Foreseeing from small pieces where a 2-RDM bound needs help: 8 electrons in 7 orbitals of the anion [CH2-]C=N with its C1–C2 bond stretched to 2.20 Å

The anion C₂H₄N⁻ (SMILES [CH2-]C=N, with its heavy atoms numbered from the left), with its C1–C2 bond stretched from 1.36 to 2.20 Å. Bond lengths in Å: C2–N 1.32; C1–H4 1.09. We keep 8 electrons in 7 localized RHF/def2-SVP orbitals, and freeze the other 16. Filled in the mean field: 1 = σ(C1–C2), 2 = σ(C1–H4), 3 = π(C2–N), 4 = p(C1). Empty: 5 = π*(C2–N), 6 = σ*(C1–C2), 7 = σ*(C1–H4).

H = Σ h_pq E_pq + ½ Σ (pq|rs)(E_pq E_rs − δ_qr E_ps), where E_pq = a_p†a_q + b_p†b_q, and a and b annihilate up and down electrons. Our bounds are for this finite model, defined by these rounded integrals, with h_pq = h_qp, (pq|rs) = (qp|rs) = (rs|pq) and all others zero. Repulsion integrals under 10 were replaced by their mean field. All energies are in millihartree.
h11 = −2672, h22 = −2879, h33 = −2043, h44 = −2384, h55 = −1942, h66 = −2489, h77 = −2021, h12 = −72, h16 = −131, h17 = −9, h26 = −64, h27 = −300, h34 = −56, h35 = −190, h45 = 83, h67 = −102
(11|11) = 537, (11|22) = 299, (11|33) = 313, (11|44) = 338, (11|55) = 396, (11|66) = 480, (11|77) = 306, (22|22) = 679, (22|33) = 165, (22|44) = 444, (22|55) = 192, (22|66) = 404, (22|77) = 628, (33|33) = 508, (33|44) = 183, (33|55) = 473, (33|66) = 273, (33|77) = 166, (44|44) = 486, (44|55) = 220, (44|66) = 428, (44|77) = 440, (55|55) = 515, (55|66) = 339, (55|77) = 195, (66|66) = 541, (66|77) = 415, (77|77) = 631
(12|12) = 11, (13|13) = 13, (14|14) = 19, (15|15) = 33, (16|16) = 135, (17|17) = 13, (24|24) = 43, (26|26) = 29, (27|27) = 148, (35|35) = 138, (45|45) = 18, (46|46) = 22, (47|47) = 25, (56|56) = 16, (67|67) = 28
(11|12) = 19, (11|16) = −63, (11|17) = −19, (11|26) = 28, (11|27) = 55, (11|34) = 16, (11|35) = 88, (11|45) = 10, (11|67) = 20, (22|12) = −12, (22|16) = 96, (22|17) = 36, (22|26) = −16, (22|27) = 10, (22|35) = 21, (22|45) = −52, (22|67) = −12, (33|16) = −76, (33|17) = −13, (33|26) = 12, (33|27) = 14, (33|35) = −66, (33|45) = 43, (33|67) = 17, (44|12) = 11, (44|16) = 93, (44|27) = 90, (44|35) = 30, (44|45) = −54, (44|67) = −15, (55|16) = −105, (55|17) = −19, (55|26) = 15, (55|27) = 23, (55|35) = 16, (55|45) = 43, (55|67) = 19, (66|12) = 19, (66|16) = 37, (66|26) = 18, (66|27) = 98, (66|35) = 62, (66|45) = −23, (77|16) = 99, (77|17) = 33, (77|26) = −11, (77|35) = 22, (77|45) = −51, (77|67) = −15
(12|26) = 15, (12|27) = 19, (12|67) = 11, (13|15) = 20, (13|56) = −13, (14|15) = 10, (14|24) = 13, (14|46) = 16, (15|36) = −11, (15|56) = −21, (16|17) = 17, (16|27) = 34, (16|35) = −35, (16|45) = −36, (16|67) = −15, (17|27) = −10, (17|67) = 10, (24|47) = 27, (26|67) = 23, (27|45) = −16, (34|35) = 20

We want to raise a lower bound on the energy E of the lowest singlet. In a large molecule, trying every condition would be too slow. Can small pieces of it, as in the method of increments, tell us which to add? The variational 2-RDM (two-electron reduced density matrix) lower bound, or bootstrap, is a semidefinite program. Its unknowns are the one- and two-body moments (expectation values), and it minimizes ⟨H⟩ under conditions that the true state meets. The moments that it finds, the minimizer, need not be those of any state. They can be taken real, and averaged over spin rotations and the changes of orbitals' signs that leave H unchanged. We start with the sum rules ⟨N⟩ = 8, ⟨E_pq N⟩ = 8⟨E_pq⟩ and ⟨S²⟩ = 0, and with ⟨O†O⟩ ≥ 0 for every O that removes two electrons (the P condition), adds two (Q) or moves one (G). At each step we try several further conditions, and keep the cheapest that gains at least two thirds as much as the best.

For orbital 1, say, α1 = a1†a1, β1 = b1†b1, α1′ = 1 − α1, n1 = E11, m1 = 2 − n1, S1 is its spin, and z1, s1 and d1 project on zero, single and double occupation. A configuration lists the number of electrons in each orbital. The upper bound comes from a truncated configuration-interaction (CI) trial state, here multireference CISD (up to two electrons moved from 2222000, 2202200 or 0222020), at −11024.426. Its main configurations, with their weights rounded down, are 2222000 91.0%, 2202200 3.1%, 0222020 1.7%, 1221110 1.0%, 2022002 0.63%, 2221100 0.61%. We build several such states with the help of full CI, which is affordable here, and pick one with a small error. Full CI also guides the search, by showing how much is left to gain. Numbers are computed in floating point unless they are called proved. Proved bounds are rounded outwards. Unproved energies and gains can be off by 1 in their last digit, as we round them so that they add up. Working uses the printed numbers, an expectation value given without working uses the unrounded moments, and a 0 may be a small number rounded.

We group each empty orbital with the filled one with which it has the largest exchange integral (pq|pq), which gives {1,6}, {2,7}, {3,5} and {4}. A piece is a few of these groups, with the other orbitals frozen at their mean-field occupations. P, Q and G are exact for two electrons or two holes, so the error starts with pairs of groups. We compare them with the lowest singlet of each such piece that has two to four empty orbitals.
piece | filled orbitals | largest integral that excites both | gap
{1,2,6,7} | σ(C1–C2) and σ(C1–H4) | (16|27) = 34 | 0.603
{1,3,5,6} | σ(C1–C2) and π(C2–N) | (16|35) = −35 | 3.024
{2,3,5,7} | σ(C1–H4) and π(C2–N) | none | 0.011
If these errors simply added, the whole bound's would be 3.638.

Step 1. P, Q and G give −11035.649, which leaves a gap of 11.223. We show a few of the moments, rounded, in units of 10⁻⁴. We mostly pick ones that differ a lot from the trial state's, or that a test below depends on.
moment | meaning | trial state | minimizer
m4 | holes in p(C1) | 223 | 577
z1 | σ(C1–C2) empty | 201 | 280
m2n7 | holes in σ(C1–H4) times electrons in σ*(C1–H4) | 285 | 380
m4n7 | holes in p(C1) times electrons in σ*(C1–H4) | 17 | 221
S1·S5 | spin correlation of σ(C1–C2) and π*(C2–N) | 11 | 93
S4·S5 | spin correlation of p(C1) and π*(C2–N) | −127 | −295
E61 | an electron from σ(C1–C2) to σ*(C1–C2) | 770 | 877
Against the trial state, the minimizer changes the terms of H that move no electrons by +19.39. Among the others, it saves most on moving an electron from σ(C1–C2) to σ*(C1–C2) (−4.94), then two electrons from σ(C1–C2) and p(C1) to π*(C2–N) and σ*(C1–C2) (−4.63), then a pair from σ(C1–C2) to σ*(C1–C2) (−3.46).
With K = n5 + n6 + n7 electrons excited, ⟨K(K − 1)⟩/⟨K⟩ would be 1 for double excitations alone. It is 1.02 in the trial state and 1.68 in the minimizer, whose excitations come in larger bunches.

To find the numbered tests, we scan thousands of simple inequalities at the minimizer, and pick a few that it breaks, favouring short ones with a large estimated gain.

(1) An odd number of electrons in σ(C1–H4), p(C1) and σ*(C1–H4) leaves a net spin. With Y = m2 + m4 − n7 − 1 and T = S2 − S4 + S7, Y + 2Tz is odd, so its square is at least 1, and averaging over rotations gives 3Y² + 4T² ≥ 3.
⟨Y²⟩ = ⟨1 − m2 − m4 + 3 n7 + 2 z2 + 2 z4 + 2 d7 + 2 m2m4 − 2 m2n7 − 2 m4n7⟩ = 10000 − 196 − 577 + 3(230) + 2(94) + 2(63) + 2(103) + 2(98) − 2(380) − 2(221) = 9431
⟨T²⟩ = ⟨¾ s2 + ¾ s4 + ¾ s7 − 2 S2·S4 + 2 S2·S7 − 2 S4·S7⟩ = ¾(7) + ¾(451) + ¾(23) − 2(0) + 2(−5) − 2(5) ≈ 341
⟨3Y² + 4T² − 3⟩ = 3(9431) + 4(341) − 30000 = −343, which is impossible. The trial state gives 176.

(2) W = 3 S1·S6 − 5 S1·S5 vanishes unless σ(C1–C2) has an unpaired electron. If only orbital 6 has one too, W ≥ −9/4, and if only 5 has, W ≥ −5/4. If both have, W is −½ in the quartet and −3 or 4 in the doublets. So W ≥ −3 s1.
⟨3 s1 + 3 S1·S6 − 5 S1·S5⟩ = 3(235) + 3(−168) − 5(93) = −264, which is impossible. The trial state gives 171.

Erdahl's T1 condition is ⟨O†O + OO†⟩ ≥ 0 for any sum O of products of three annihilators. The three-body terms cancel. T2 is like T1, but for products of a creator followed by two annihilators. Braces limit O to some orbitals. Doublet or quartet limits O to that spin. We can ask that a few orbitals have a positive reduced density matrix, with only the electron numbers and spins that the other orbitals can complete. Its higher moments are new unknowns, shared with any other condition on those orbitals.
A condition's cost is its number of Lagrange multipliers: one for an equation or inequality, and r(r + 1)/2 for each spin block with r rows, which makes 3724 for P, Q and G. Its gain is the rise in the bound when we add it and solve again. Its gain in its piece is defined in the same way, for the piece made of its own orbitals, with the conditions kept so far that lie there.
condition | cost | gain in its piece | gain
T1 on {1,2,6,7} | 220 | 0.566 | 0.545
T1 on {2,3,5,7} | 220 | 0.000 | 0.003
quartet T2 on {1,2,6,7} | 300 | 0.566 | 1.229
quartet T2 on {1,3,5,6} | 300 | 2.952 | 1.781
quartet T2 on {2,3,5,7} | 300 | 0.000 | 0.268
density matrix of {1,3,5,6} | 902 | 3.024 | 4.234
We keep the density matrix of {1,3,5,6}, and the gap falls to 6.989.

Step 2.
moment | meaning | trial state | minimizer
m4 | holes in p(C1) | 223 | 459
m2n7 | holes in σ(C1–H4) times electrons in σ*(C1–H4) | 285 | 377
n5n7 | electrons in π*(C2–N) times electrons in σ*(C1–H4) | 17 | 217
S4·S5 | spin correlation of p(C1) and π*(C2–N) | −127 | −245
E61E54 | electrons from σ(C1–C2) to σ*(C1–C2) and from p(C1) to π*(C2–N) | 1958 | 2527
⟨K(K − 1)⟩/⟨K⟩ is 1.41, against 1.02 in the trial state.

The negative eigenvalues of the whole T1 matrix, over spin orbitals, add up to −1725 in those units, with most weight on products of the orbitals 247 (13%), 156 (9%), 146 (6%) and 127 (5%). Those of T2 add up to −8028, led by 5†27 (3%), 6†27 (3%), 1†27 (2%) and 7†57 (2%).

(3) This tests the amplitude for moving an electron from σ*(C1–C2) to σ*(C1–H4) with the T2 operators u = b5†a2a7 and v = b5†a2a6, writing (u,v) for ⟨u†v + vu†⟩.
(u,u) = ⟨α2β5′α7 + α2′β5α7′⟩ = ⟨½ n7 + ¼ m2n5 − ¼ m2n7 − ¼ n5n7 + ⅓ S2·S5 + ⅓ S2·S7 + ⅓ S5·S7⟩ = ½(229) + ¼(113) − ¼(377) − ¼(217) + ⅓(4) + ⅓(−4) + ⅓(−6) = −7.75, which is already impossible
(v,v) = ⟨α2β5′α6 + α2′β5α6′⟩ = ⟨½ n6 + ¼ m2n5 − ¼ m2n6 − ¼ n5n6 + ⅓ S2·S5 + ⅓ S2·S6 + ⅓ S5·S6⟩ = ½(778) + ¼(113) − ¼(143) − ¼(386) + ⅓(4) + ⅓(−4) + ⅓(−62) ≈ 264
(u,v) = ⟨a7†a6 − a7†a6α2′ − a7†a6β5⟩ = ⟨½ E76 − ⅙ E76m2 − ⅓ E76n5 − ⅙ E72E26 − ⅙ E56E75⟩ = ½(130) − ⅙(4) − ⅓(−20) − ⅙(9) − ⅙(25) ≈ 65
For O = 5u − v, (O,O) = 25(−7.75) + 264 − 10(65) ≈ −580, which is impossible. The trial state gives 117.

T2′ extends T2 by letting each of its two squares add its own single annihilators, on any of the same orbitals, to O.
condition | cost | gain in its piece | gain
T1 on {1,2,6,7} | 220 | 0.566 | 0.492
T1 on {2,3,5,7} | 220 | 0.000 | 0.002
quartet T2 on {1,2,6,7} | 300 | 0.566 | 1.065
quartet T2 on {1,3,5,6} | 300 | 0.000 | 0.000
T1 on {2,3,4,5,7} | 875 | 0.202 | 0.346
density matrix of {2,3,5,7} | 902 | 0.011 | 0.368
quartet T2 on {2,3,4,5,7} | 1275 | 0.202 | 0.381
T2′ on {1,3,5,6} | 2928 | 0.000 | 0.000
The last addition has cut the gain of quartet T2 on {1,3,5,6} from 1.781 to 0.000. We keep quartet T2 on {1,2,6,7}, and the gap falls to 5.924.

Step 3.
moment | meaning | trial state | minimizer
m4 | holes in p(C1) | 223 | 463
m2n7 | holes in σ(C1–H4) times electrons in σ*(C1–H4) | 285 | 341
n5n7 | electrons in π*(C2–N) times electrons in σ*(C1–H4) | 17 | 239
S4·S5 | spin correlation of p(C1) and π*(C2–N) | −127 | −232
E61E54 | electrons from σ(C1–C2) to σ*(C1–C2) and from p(C1) to π*(C2–N) | 1958 | 2497
⟨K(K − 1)⟩/⟨K⟩ is 1.39, against 1.02 in the trial state.

(4) This tests the amplitude for moving an electron from σ*(C1–C2) to σ*(C1–H4) with the T2 operators u = b5†a2a7, v = b2†a2a4 and w = b5†a2a6.
(u,u) = ⟨α2β5′α7 + α2′β5α7′⟩ = ⟨½ n7 + ¼ m2n5 − ¼ m2n7 − ¼ n5n7 + ⅓ S2·S5 + ⅓ S2·S7 + ⅓ S5·S7⟩ = ½(228) + ¼(111) − ¼(341) − ¼(239) + ⅓(5) + ⅓(−10) + ⅓(−14) ≈ −9.6, which is already impossible
(v,v) = ⟨α2β2′α4 + α2′β2α4′⟩ = ⟨½ m2 − z2 + ⅔ S2·S4⟩ = ½(181) − 81 + ⅔(−5) ≈ 6.2
(w,w) = ⟨α2β5′α6 + α2′β5α6′⟩ = ⟨½ n6 + ¼ m2n5 − ¼ m2n6 − ¼ n5n6 + ⅓ S2·S5 + ⅓ S2·S6 + ⅓ S5·S6⟩ = ½(777) + ¼(111) − ¼(127) − ¼(376) + ⅓(5) + ⅓(3) + ⅓(−64) ≈ 272
(u,v) = ⟨−a7†b2†b5a4⟩ = ⟨−⅙ E24E75 − ⅓ E74E25⟩ = −⅙(4) − ⅓(−20) = 6
(u,w) = ⟨a7†a6 − a7†a6α2′ − a7†a6β5⟩ = ⟨½ E76 − ⅙ E76m2 − ⅓ E76n5 − ⅙ E72E26 − ⅙ E56E75⟩ = ½(146) − ⅙(20) − ⅓(5) − ⅙(12) − ⅙(−24) = 70
(v,w) = ⟨−a6†b2†b5a4⟩ = ⟨−⅙ E24E65 − ⅓ E64E25⟩ = −⅙(−46) − ⅓(9) ≈ 4.7
For O = 5u − v − w, (O,O) = 25(−9.6) + 6.2 + 272 − 10(6) − 10(70) + 2(4.7) ≈ −712, which is impossible. The trial state gives 143.

From here on, if no candidate gains much, we also try T2′ on one or two pieces of three groups, which we pick by an estimate on the whole molecule.
condition | cost | gain in its piece | gain
T1 on {1,2,6,7} | 220 | 0.000 | 0.076
quartet T2 on {2,3,5,7} | 300 | 0.000 | 0.100
quartet T2 on {2,3,4,5,7} | 1275 | 0.202 | 0.287
quartet T2 on {1,2,3,5,6,7} | 4095 | 0.327 | 0.801
We keep quartet T2 on {1,2,3,5,6,7}, and the gap falls to 5.123.

Step 4.
moment | meaning | trial state | minimizer
m4 | holes in p(C1) | 223 | 443
n5n7 | electrons in π*(C2–N) times electrons in σ*(C1–H4) | 17 | 228
S4·S5 | spin correlation of p(C1) and π*(C2–N) | −127 | −225
E61 | an electron from σ(C1–C2) to σ*(C1–C2) | 770 | 884
E61E54 | electrons from σ(C1–C2) to σ*(C1–C2) and from p(C1) to π*(C2–N) | 1958 | 2432
Against the trial state, the minimizer changes the terms of H that move no electrons by +13.95. Among the others, it saves most on moving an electron from σ(C1–C2) to σ*(C1–C2) (−3.47), then two electrons from σ(C1–C2) and p(C1) to π*(C2–N) and σ*(C1–C2) (−3.41), then an electron from p(C1) to π*(C2–N) (−2.58).
⟨K(K − 1)⟩/⟨K⟩ is 1.38, against 1.02 in the trial state.

The negative eigenvalues of T1 add up to −1091, led by 247 (14%), 467 (9%), 156 (7%) and 135 (6%). Those of T2 add up to −5133, led by 5†47 (3%), 4†35 (3%), 1†47 (3%) and 7†47 (2%).

condition | cost | gain in its piece | gain
T1 on {1,3,5,6} | 220 | 0.000 | 0.000
density matrix of {2,3,5,7} | 902 | 0.011 | 0.147
quartet T2 on {1,3,4,5,6} | 1275 | 0.450 | 0.489
quartet T2 on {2,3,4,5,7} | 1275 | 0.202 | 0.108
T2′ on {1,2,6,7} | 2928 | 0.037 | 0.213
T2′ on {1,2,4,6,7} | 10455 | 0.101 | 1.060
We keep T2′ on {1,2,4,6,7}, and the gap falls to 4.063.

Step 5.
moment | meaning | trial state | minimizer
m4 | holes in p(C1) | 223 | 406
S4·S5 | spin correlation of p(C1) and π*(C2–N) | −127 | −217
E61 | an electron from σ(C1–C2) to σ*(C1–C2) | 770 | 878
E54n5 | an electron from p(C1) to π*(C2–N), times electrons in π*(C2–N) | 0 | −95
E61E54 | electrons from σ(C1–C2) to σ*(C1–C2) and from p(C1) to π*(C2–N) | 1958 | 2371
⟨K(K − 1)⟩/⟨K⟩ is 1.23, against 1.02 in the trial state.

(5) This tests the amplitude for moving an electron from p(C1) to π*(C2–N) with the T2 operators u = b4†a3a5, v = b5†a3a5 and w = b6†a5a6.
(u,u) = ⟨α3β4′α5 + α3′β4α5′⟩ = ⟨½ m3 − ¼ m3m4 − ¼ m3n5 + ¼ m4n5 + ⅓ S3·S4 + ⅓ S3·S5 + ⅓ S4·S5⟩ = ½(776) − ¼(81) − ¼(1473) + ¼(423) + ⅓(−12) + ⅓(−25) + ⅓(−217) ≈ 20.6
(v,v) = ⟨α3α5β5′ + α3′α5′β5⟩ = ⟨½ n5 − d5 + ⅔ S3·S5⟩ = ½(1098) − 367 + ⅔(−25) ≈ 165
(w,w) = ⟨α5α6β6′ + α5′α6′β6⟩ = ⟨½ n6 − d6 + ⅔ S5·S6⟩ = ½(740) − 240 + ⅔(−57) = 92
(u,v) = ⟨b5†b4α3′ − b5†b4α5⟩ = ⟨−½ E54n5 + ⅓ E54m3 − ⅙ E53E34⟩ = −½(−95) + ⅓(48) − ⅙(−25) ≈ 68
(u,w) = ⟨a6†b4†b6a3⟩ = ⟨⅙ E43n6 + ⅓ E63E46⟩ = ⅙(7) + ⅓(−67) ≈ −21.2
(v,w) = ⟨a6†b5†b6a3⟩ = ⟨⅙ E53n6 + ⅓ E63E56⟩ = ⅙(84) + ⅓(15) = 19
For O = 3u − v + w, (O,O) = 9(20.6) + 165 + 92 − 6(68) + 6(−21.2) − 2(19) ≈ −131, which is impossible. The trial state gives 116.

condition | cost | gain in its piece | gain
T1 on {2,3,5,7} | 220 | 0.000 | 0.000
quartet T2 on {1,3,5,6} | 300 | 0.000 | 0.000
T1 on {1,2,4,6,7} | 875 | 0.000 | 0.216
density matrix of {1,2,6,7} | 902 | 0.037 | 0.474
quartet T2 on {1,3,4,5,6} | 1275 | 0.450 | 0.603
T2′ on {2,3,4,5,7} | 10455 | 0.238 | 0.178
We keep the density matrix of {1,2,6,7}, and the gap falls to 3.589.

Step 6.
moment | meaning | trial state | minimizer
m4 | holes in p(C1) | 223 | 383
S4·S5 | spin correlation of p(C1) and π*(C2–N) | −127 | −215
E61 | an electron from σ(C1–C2) to σ*(C1–C2) | 770 | 868
E54n5 | an electron from p(C1) to π*(C2–N), times electrons in π*(C2–N) | 0 | −84
E61E54 | electrons from σ(C1–C2) to σ*(C1–C2) and from p(C1) to π*(C2–N) | 1958 | 2329
⟨K(K − 1)⟩/⟨K⟩ is 1.21, against 1.02 in the trial state.

The negative eigenvalues of T1 add up to −425, led by 247 (12%), 355 (10%), 456 (8%) and 467 (7%). Those of T2 add up to −2110, led by 4†35 (6%), 1†46 (3%), 1†45 (3%) and 5†35 (3%).

(6) This tests the amplitude for moving an electron from p(C1) to π*(C2–N) with the T2 operators u = b4†a3a5, v = b4†a4a5 and w = b5†a3a5.
(u,u) = ⟨α3β4′α5 + α3′β4α5′⟩ = ⟨½ m3 − ¼ m3m4 − ¼ m3n5 + ¼ m4n5 + ⅓ S3·S4 + ⅓ S3·S5 + ⅓ S4·S5⟩ = 16
(v,v) = ⟨α4β4′α5 + α4′β4α5′⟩ = ⟨½ m4 − z4 + ⅔ S4·S5⟩ = 8
(w,w) = ⟨α3α5β5′ + α3′α5′β5⟩ = ⟨½ n5 − d5 + ⅔ S3·S5⟩ = 165
(u,v) = ⟨−a4†a3 + a4†a3β4′ + a4†a3α5⟩ = ⟨−½ E43 + ½ m4E43 + ⅙ E43n5 − ⅙ E53E45⟩ = −2
(u,w) = ⟨b5†b4α3′ − b5†b4α5⟩ = ⟨−½ E54n5 + ⅓ E54m3 − ⅙ E53E34⟩ = 63
(v,w) = ⟨−a4†b5†b4a3⟩ = ⟨⅙ E53m4 − ⅓ E54E43⟩ = 27
For O = 2u + v − w, (O,O) = 4(16) + 8 + 165 + 4(−2) − 4(63) − 2(27) = −77, which is impossible. The trial state gives 96.

condition | cost | gain in its piece | gain
T1 on {2,3,5,7} | 220 | 0.000 | 0.000
quartet T2 on {1,3,5,6} | 300 | 0.000 | 0.000
quartet T2 on {1,3,4,5,6} | 1275 | 0.450 | 0.472
quartet T2 on {2,3,4,5,7} | 1275 | 0.202 | 0.108
T1 on {1,2,3,5,6,7} | 2695 | 0.003 | 0.000
T2′ on {1,2,6,7} | 2928 | 0.000 | 0.000
T2′ on {1,3,4,5,6} | 10455 | 1.057 | 0.869
We keep T2′ on {1,3,4,5,6}, and the gap falls to 2.720.

At five of the six steps, a condition with the largest gain in its piece also gained most in the whole. But at one of those steps it shared that largest gain with one that did worse in the whole. These six additions cost 27109. Leaving out each addition in turn would lose 0.167, 0.000, 0.021, 0.555, 0.195 and 0.869. So quartet T2 on {1,2,6,7} could now be dropped. For comparison, P, Q and G would leave 4.039 with all of T1 at a cost of 6958, or 1.283 with all of T2′ at a cost of 74781.

For the conditions that we kept, the Lagrange multipliers write H as a constant plus terms with nonnegative expectation values (a sum-of-squares certificate, too long to print). Rounding them and the trial state, checking in exact arithmetic and rounding the result outwards proves −11027.146 ≤ E ≤ −11024.425.
Evaluating the certificate in the trial state shows where the remaining gap is, rounded so as to add up: 0.118 in P, 0.109 in Q, 1.173 in G, 0.169 in the density matrix of {1,3,5,6}, 0.026 in quartet T2 on {1,2,3,5,6,7}, 0.350 in T2′ on {1,2,4,6,7}, 0.136 in the density matrix of {1,2,6,7} and 0.639 in T2′ on {1,3,4,5,6}. The other condition has under 0.001. Full CI gives −11025.180, so 0.754 of the gap is the trial state's own error.